Anticommuting sets for the transverse-field Ising model on a graph of five sites and six bonds

Each site has a spin ½ with Pauli matrices X, Y, Z, and a string is a product of these. Enclose the lowest eigenvalue E₀ of
  (a) H = 2Z₁Z₂ + 2Z₁Z₃ + 2Z₂Z₃ + 2Z₂Z₄ + 2Z₃Z₄ + Z₃Z₅ − 2X₁ − 4X₂ − 2X₃ − 2X₄ − 4X₅
  (b) H = 2Z₁Z₂ + 2Z₁Z₃ + 2Z₂Z₃ + Z₂Z₄ + 2Z₃Z₄ + 2Z₃Z₅ − 5X₁ − X₂ − X₃ − 4X₄ − 5X₅

Bounds are rounded outwards (lower ones down, upper ones up). Percentages come from the rounded numbers as printed.

(a) Giving each term its own lowest eigenvalue, E₀ ≥ −25. These terms anticommute:
  Z₁Z₂ with X₁, X₂
  Z₁Z₃ with X₁, X₃
  Z₂Z₃ with X₂, X₃
  Z₂Z₄ with X₂, X₄
  Z₃Z₄ with X₃, X₄
  Z₃Z₅ with X₃, X₅
A sum Σ aP of mutually anticommuting strings squares to Σ a², so it is at least −√(Σ a²). Splitting the terms into such groups,
  −2X₁ + 2Z₁Z₂ ≥ −√(4 + 4) = −2√2
  −4X₂ + 2Z₂Z₃ ≥ −√(16 + 4) = −2√5
  −2X₃ + 2Z₁Z₃ ≥ −√(4 + 4) = −2√2
  −2X₄ + 2Z₂Z₄ ≥ −√(4 + 4) = −2√2
  −4X₅ + Z₃Z₅ ≥ −√(16 + 1) = −√17
  2Z₃Z₄ ≥ −2
and E₀ ≥ −2 − 6√2 − 2√5 − √17 ≥ −19.0806.

Putting a = ⟨P⟩ gives Σ⟨P⟩² ≤ 1 on any such set. These inequalities can be added with weights, even where the sets overlap. The weighted sets
  2 × {Z₁Z₂, X₁}
  2 × {Z₁Z₃, X₃}
  2 × {Z₂Z₃, X₂}
  2 × {Z₂Z₄, X₂}
  2 × {Z₃Z₄, X₄}
  3 × {Z₃Z₅, X₅}
add up to 2⟨Z₁Z₂⟩² + 2⟨Z₁Z₃⟩² + 2⟨Z₂Z₃⟩² + 2⟨Z₂Z₄⟩² + 2⟨Z₃Z₄⟩² + 3⟨Z₃Z₅⟩² + 2⟨X₁⟩² + 4⟨X₂⟩² + 2⟨X₃⟩² + 2⟨X₄⟩² + 3⟨X₅⟩² ≤ 13. By Cauchy–Schwarz, with each squared coupling divided by its coefficient in that sum,
  ⟨H⟩² ≤ 13·(4/2 + 4/2 + 4/2 + 4/2 + 4/2 + 1/3 + 4/2 + 16/4 + 4/2 + 4/2 + 16/3) = 1001/3,
so E₀ ≥ −18.2666.

For an upper bound, start from the state with X₁ = X₂ = X₃ = X₄ = X₅ = 1. With c = cos θ and s = sin θ, U = exp(iθG/2) has U†PU = cP + i·sPG if P anticommutes with G. Apply U in turn for
  G = Y₃Z₄, c₁ = 15/17, s₁ = −8/17
  G = Y₁Z₃, c₂ = 15/17, s₂ = −8/17
  G = Z₂Y₄, c₃ = 24/25, s₃ = −7/25
  G = Y₁Z₂, c₄ = 24/25, s₄ = −7/25
Only products of the fixed strings have nonzero means in the starting state, so ⟨Z₁Z₂⟩ = c₂s₄ = −21/85, ⟨Z₁Z₃⟩ = s₂c₄ = −192/425, ⟨Z₂Z₃⟩ = ⟨Z₃Z₅⟩ = 0, ⟨Z₂Z₄⟩ = c₁s₃ = −21/85, ⟨Z₃Z₄⟩ = s₁c₃ = −192/425, ⟨X₁⟩ = c₂c₄ = 72/85, ⟨X₂⟩ = c₃c₄ = 576/625, ⟨X₃⟩ = c₁c₂ = 225/289, ⟨X₄⟩ = c₁c₃ = 72/85, ⟨X₅⟩ = 1. This gives ⟨H⟩ = 2·(−21/85) + 2·(−192/425) + 2·(−21/85) + 2·(−192/425) − 2·(72/85) − 4·(576/625) − 2·(225/289) − 2·(72/85) − 4 ≤ −15.4270.

Hence −18.2666 ≤ E₀ ≤ −15.4270, a gap of 18% of the trial energy's depth below the spectrum's mean (at 0). Numerically (uncertified) E₀ ≈ −15.5804, so the lower bound has 95% of the slack. In the numerical ground state the sets have Σ⟨P⟩² ≈ 0.80, 0.86, 0.86, 0.93, 0.90, 1.00. Equality in the bound would need, among other things, ⟨Z₂Z₃⟩ ≈ −0.71, ⟨Z₁Z₂⟩ ≈ −0.71 and ⟨Z₂Z₄⟩ ≈ −0.71, where that state has 0.04, −0.28 and −0.28.

(b) Term by term, E₀ ≥ −27. Grouping the terms,
  −5X₁ + 2Z₁Z₂ ≥ −√(25 + 4) = −√29
  −X₂ + 2Z₂Z₃ ≥ −√(1 + 4) = −√5
  −X₃ + 2Z₁Z₃ ≥ −√(1 + 4) = −√5
  −4X₄ + 2Z₃Z₄ ≥ −√(16 + 4) = −2√5
  −5X₅ + 2Z₃Z₅ ≥ −√(25 + 4) = −√29
  Z₂Z₄ ≥ −1
and E₀ ≥ −1 − 4√5 − 2√29 ≥ −20.7147.

The weighted sets
  4 × {Z₁Z₂, X₁}
  4 × {Z₁Z₃, X₁}
  2 × {Z₂Z₃, X₂}
  2 × {Z₂Z₃, X₃}
  2 × {Z₂Z₄, X₄}
  4 × {Z₃Z₄, X₄}
  7 × {Z₃Z₅, X₅}
add up to 4⟨Z₁Z₂⟩² + 4⟨Z₁Z₃⟩² + 4⟨Z₂Z₃⟩² + 2⟨Z₂Z₄⟩² + 4⟨Z₃Z₄⟩² + 7⟨Z₃Z₅⟩² + 8⟨X₁⟩² + 2⟨X₂⟩² + 2⟨X₃⟩² + 6⟨X₄⟩² + 7⟨X₅⟩² ≤ 25. By Cauchy–Schwarz,
  ⟨H⟩² ≤ 25·(4/4 + 4/4 + 4/4 + 1/2 + 4/4 + 4/7 + 25/8 + 1/2 + 1/2 + 16/6 + 25/7) = 64825/168,
so E₀ ≥ −19.6434.

For an upper bound, start from the state with X₁ = X₂ = X₃ = X₄ = X₅ = 1. Apply U in turn for
  G = Z₂Y₃, c₁ = 21/29, s₁ = −20/29
  G = Z₃Y₅, c₂ = 12/13, s₂ = −5/13
  G = Z₃Y₄, c₃ = 24/25, s₃ = −7/25
Then ⟨Z₁Z₂⟩ = ⟨Z₁Z₃⟩ = 0, ⟨Z₂Z₃⟩ = s₁ = −20/29, ⟨Z₂Z₄⟩ = s₁s₃ = 28/145, ⟨Z₃Z₄⟩ = s₃ = −7/25, ⟨Z₃Z₅⟩ = s₂ = −5/13, ⟨X₁⟩ = 1, ⟨X₂⟩ = c₁ = 21/29, ⟨X₃⟩ = c₁c₂c₃ = 6048/9425, ⟨X₄⟩ = c₃ = 24/25, ⟨X₅⟩ = c₂ = 12/13. This gives ⟨H⟩ = 2·(−20/29) + 28/145 + 2·(−7/25) + 2·(−5/13) − 5 − 21/29 − 6048/9425 − 4·(24/25) − 5·(12/13) ≤ −17.3366.

Hence −19.6434 ≤ E₀ ≤ −17.3366, a gap of 13% of the trial energy's depth below the spectrum's mean (at 0). Numerically E₀ ≈ −17.6146, so the lower bound has 88% of the slack. In the ground state the sets have Σ⟨P⟩² ≈ 0.94, 0.94, 0.93, 0.79, 0.90, 0.98, 1.00. Equality in the bound would need, among other things, ⟨Z₁Z₂⟩ ≈ −0.64, ⟨Z₁Z₃⟩ ≈ −0.64 and ⟨Z₃Z₄⟩ ≈ −0.64, where that state has −0.14, −0.14 and −0.29.